The one-dimensional exponential model of H₃⁺

Two electrons on a continuous line repel by w(r) = exp(−r/2), in atomic units. Fixed nuclei of charges 1, 1 and 1 at x = −1.5, 0 and 1.5 attract each with v(x) = −exp(−|x + 1.5|/2) − exp(−|x|/2) − exp(−|x − 1.5|/2). E is the lowest triplet, and E′ the second triplet. Nuclear repulsion is not included.

Bounds, including those on v, orbital energies and Onsager's cost, are rounded outwards (lower ones down, upper ones up). Gaps come from the printed numbers.

Cutting the line at ±12 with Neumann conditions can only lower E, and v ≥ −0.009 outside. With one or two electrons out there, their repulsion dropped and the rest bounded as below, the energy is at least −1.585 − 0.009 = −1.594 or −2 × 0.009 = −0.018. So a lower bound for |x| < 12 holds on the whole line, up to −1.594.

At the nuclei, v(0) = −exp(−0.75) − 1 − exp(−0.75) = −1.945 and v(1.5) = −exp(−1.5) − exp(−0.75) − 1 = −1.695. Inside the cuts, orbitals 1 to 6 have energies of at least −1.585, −1.107, −0.655, −0.327, −0.144, −0.037. Dropping w gives E ≥ −1.585 − 1.107 = −2.692.

Onsager: w is positive definite, so the two electrons with countercharges 0.6, 0.5 and 0.6 at −1.5, 0 and 1.5 have energy ≥ 0, self-terms included. In place of their repulsion, v becomes −0.4 exp(−|x + 1.5|/2) − 0.5 exp(−|x|/2) − 0.4 exp(−|x − 1.5|/2), at a cost of ½(2 + 0.6² + 0.5² + 0.6²)w(0) + 0.6w(1.5) + 0.36w(3) ≤ 1.849. The new levels inside the cuts give E ≥ −0.644 − 0.331 − 1.849 = −2.824, worse than dropping w.

A preliminary trial state gives E ≤ −2.36. Bazley's inequality w ≥ P[P(w + c)⁻¹P]⁻¹P − c holds for any projection P and shift c > 0. If P keeps the orbital products with energy under the cutoff −2.36 + c, all others stay at or above −2.36, and a finite matrix gives the bound. For the orbitals (1,2) alone, ⟨w⟩ ≈ 0.478 − 0.128 ≈ 0.350 would become 1/2.526 − 0.1 ≈ 0.296 at c = 0.1. The cutoff −2.26 keeps one triplet and gives −2.396. The best trial state's main configurations in the first eight orbitals have these uncertified weights.
orbitals | energy | in that matrix's lowest state | in the best trial state (hard-wall orbitals)
(1,2) | −1.585 − 1.107 = −2.692 | 1.0000 | 0.9741
(2,3) | −1.107 − 0.655 = −1.762 | left out | 0.0166
(1,4) | −1.585 − 0.327 = −1.912 | left out | 0.0077
(1,6) | −1.585 − 0.037 = −1.622 | left out | 0.0004
(2,5) | −1.107 − 0.144 = −1.251 | left out | 0.0004
(3,4) | −0.655 − 0.327 = −0.982 | left out | 0.0003
all others | – | under 0.0005 | 0.0005

Rayleigh–Ritz with walls at ±12 gives upper bounds, and gaps are relative to w's effect, 0.328.
c | cutoff | Neumann states | lower | upper | gap | time
0.1 | −2.26 | 1 | −2.396 | −2.340 | 17% | 40 ms
0.5 | −1.86 | 3 | −2.370 | −2.346 | 7.3% | 50 ms
1 | −1.36 | 10 | −2.3653 | −2.3624 | 0.88% | 50 ms
2 | −0.36 | 31 | −2.36450 | −2.36401 | 0.15% | 60 ms
3 | 0.64 | 76 | −2.36440 | −2.36424 | 0.049% | 70 ms
10 | 7.64 | 399 | −2.3643534 | −2.3643482 | 0.0016% | 0.25 s
So −2.3643534 ≤ E ≤ −2.3643482. The trial state has ⟨w⟩ ≈ 0.303 and largest natural occupations 0.999, 0.999, 0.001, 0.001, with 0.74, 0.52 and 0.74 electrons nearest to x = −1.5, 0 and 1.5.

The same method encloses the other state.
state | bound without w (inside the cuts) | main orbitals and weight | lower | upper | minus E
second triplet | −2.240 | (1,3), 94% | −1.9462754 | −1.9462704 | [0.4180728, 0.4180830]

Moving the three nuclei gives:
spacings | nuclear repulsion | that plus E | E′ − E
0.5, 0.5 | 2w(0.5) + w(1) = 2.1641 | [−0.51187, −0.51185] | [0.39826, 0.39829]
1, 1 | 2w(1) + w(2) = 1.5809 | [−0.96077, −0.96076] | [0.43571, 0.43574]
1.5, 1.5 | 2w(1.5) + w(3) = 1.16786327 | [−1.1964902, −1.1964849] | [0.4180728, 0.4180830]
2, 2 | 2w(2) + w(4) = 0.8711 | [−1.30353, −1.30352] | [0.35833, 0.35836]
3, 3 | 2w(3) + w(6) = 0.4960 | [−1.33767, −1.33766] | [0.22178, 0.22181]
The total falls at each step outwards.